Temple and Lehmann bounds for a Cornell potential with a softened coupling for bottomonium in the s wave

In the continuum in three dimensions, H = −0.2∇² + V(r), in GeV and GeV⁻¹, for two quarks of mass 5, with V(r) = −0.6(1 − e^(−r))/r + 0.16r. Bound the lowest level E with ℓ = 0, using N-term polynomials in r times r e^(−r) or in r² times r e^(−0.3r²) as reduced radial functions. Errors are relative to the kinetic energy.

Bounds are rounded outwards (lower ones down, upper ones up), and Temple's parameter ρ is rounded down. Errors and the gap come from the printed numbers.

Temple's bound, E ≥ ⟨H⟩ − σ²/(ρ − ⟨H⟩) with σ² = ⟨H²⟩ − ⟨H⟩², follows from (H − E)(H − ρ) ≥ 0. It needs a ρ above ⟨H⟩ and no higher than the rest of this sector's spectrum. Interval arithmetic shows V ≥ 0.7066 − 0.0018032/sinh²(0.35r) − 1.0740702 sech²(0.35r). That Pöschl–Teller potential, a constant plus 0.2[α²s(s − 1)/sinh²(αr) − α²b(b + 1) sech²(αr)] with α = 0.35, s = 0.92 and b = 6.14, adds 0.2[−α²(b − s − 2n)²] to that constant for n nodes. It therefore has its second level at 0.7066 + 0.2[−(0.35·3.22)²] ≈ 0.4526, so take ρ = 0.45. For reference, node counting gives 0.08033188 < E < 0.08033189, with a kinetic energy near 0.192. The tables give the N-term Ritz upper bound, that state's variance and Temple bound, and Lehmann's lower bound. Brackets give errors from the middle of the node count's interval.

For u = r e^(−r), Hu/u = −0.2/r − 0.2 + 0.16r + 0.6e^(−r)/r. ⟨1/r⟩ = 1, ⟨r⟩ = 3/2 = 1.5 and ⟨e^(−r)/r⟩ = 4/9 ≈ 0.4444444, so ⟨H⟩ ≈ 0.106667. The square is 0.04/r² + 0.08/r − 0.024 − 0.064r + 0.0256r² − 0.24e^(−r)/r² − 0.24e^(−r)/r + 0.192e^(−r) + 0.36e^(−2r)/r², so ⟨H²⟩ ≈ 0.08000 + 0.08000 − 0.02400 − 0.09600 + 0.07680 − 0.32000 − 0.10667 + 0.05689 + 0.36000 ≈ 0.10702 and σ² ≈ 0.09564. Temple subtracts 0.09564/0.3433 ≈ 0.2786.
With u normalized and ru added, the matrices of 1, H and H² are S ≈ [[1, 1.5], [1.5, 3]], H ≈ [[0.106667, 0.157778], [0.157778, 0.677778]] and G ≈ [[0.107022, −0.0482222], [−0.0482222, 0.363519]]. From the unrounded entries, Ritz's equation is λ² − 0.699259λ + 0.0632033 ≈ 0. Lehmann's bound, the best Temple bound in the span, is the root below ρ of det(G − ρH − λ(H − ρS)), here λ² − 4.98594λ + 0.293009 ≈ 0.
N | Ritz | its σ² | its Temple bound | Lehmann
1 | 0.107 (14%) | 0.0956 | −0.172 (131%) | −0.172 (131%)
2 | 0.107 (14%) | 0.0931 | −0.165 (128%) | 0.059 (11%)
3 | 0.0870 (3.5%) | 0.0120 | 0.053 (14%) | 0.0781 (1.2%)
4 | 0.08089 (0.29%) | 0.00211 | 0.0751 (2.7%) | 0.0789 (0.75%)
6 | 0.08055 (0.11%) | 0.00191 | 0.0753 (2.6%) | 0.07979 (0.28%)
8 | 0.0803365 (0.0024%) | 0.0000118 | 0.080304 (0.015%) | 0.080311 (0.011%)
At N = 8 (80 ms), the Ritz state's innermost 1% of probability carries 25% of σ², and its outermost 1% carries 57%. The node count's ρ = 0.474 would take Lehmann's bound to 0.0803232 (0.0045%).

For u = r e^(−0.3r²), Hu/u = −0.6/r + 0.36 + 0.16r − 0.072r² + 0.6e^(−r)/r. ⟨1/r⟩ = 0.4√15/√π ≈ 0.8740387, ⟨r⟩ = 2√15/(3√π) ≈ 1.456731, ⟨r²⟩ = 5/2 = 2.5 and ⟨e^(−r)/r⟩ ≈ 0.3259681, so ⟨H⟩ ≈ 0.0842346. The square is 0.36/r² − 0.432/r − 0.0624 + 0.2016r − 0.02624r² − 0.02304r³ + 0.005184r⁴ − 0.72e^(−r)/r² + 0.432e^(−r)/r + 0.192e^(−r) − 0.0864r e^(−r) + 0.36e^(−2r)/r², so ⟨H²⟩ ≈ 0.432000 − 0.377585 − 0.062400 + 0.293677 − 0.065600 − 0.111877 + 0.054000 − 0.473533 + 0.140818 + 0.053075 − 0.027036 + 0.155277 ≈ 0.010816 and σ² ≈ 0.003721. Temple subtracts 0.003721/0.3658 ≈ 0.01017.
Adding r²u gives S ≈ [[1, 2.5], [2.5, 10.4167]], H ≈ [[0.0842346, 0.240637], [0.240637, 2.75684]] and G ≈ [[0.0108162, 0.0462547], [0.0462547, 1.24414]]. From the unrounded entries, Ritz's equation is λ² − 0.583464λ + 0.0418357 ≈ 0. Lehmann's is λ² − 0.773365λ + 0.0519501 ≈ 0.
N | Ritz | its σ² | its Temple bound | Lehmann
1 | 0.08424 (2.0%) | 0.00372 | 0.0740 (3.3%) | 0.0740 (3.3%)
2 | 0.08372 (1.8%) | 0.003454 | 0.0742 (3.2%) | 0.0743 (3.1%)
3 | 0.08091 (0.30%) | 0.00109 | 0.0779 (1.3%) | 0.0785 (0.95%)
4 | 0.08065 (0.17%) | 0.000715 | 0.0787 (0.85%) | 0.0788 (0.80%)
6 | 0.080405 (0.038%) | 0.000258 | 0.07970 (0.33%) | 0.07973 (0.31%)
8 | 0.080358 (0.014%) | 0.000123 | 0.08002 (0.16%) | 0.08003 (0.16%)
At N = 8 (1.8 s), the Ritz state's innermost 1% of probability carries 37% of σ², and its outermost 1% carries 7%.

With ρ = 0.45, the tables give at best 0.080311 ≤ E ≤ 0.0803365, a gap of 0.013%.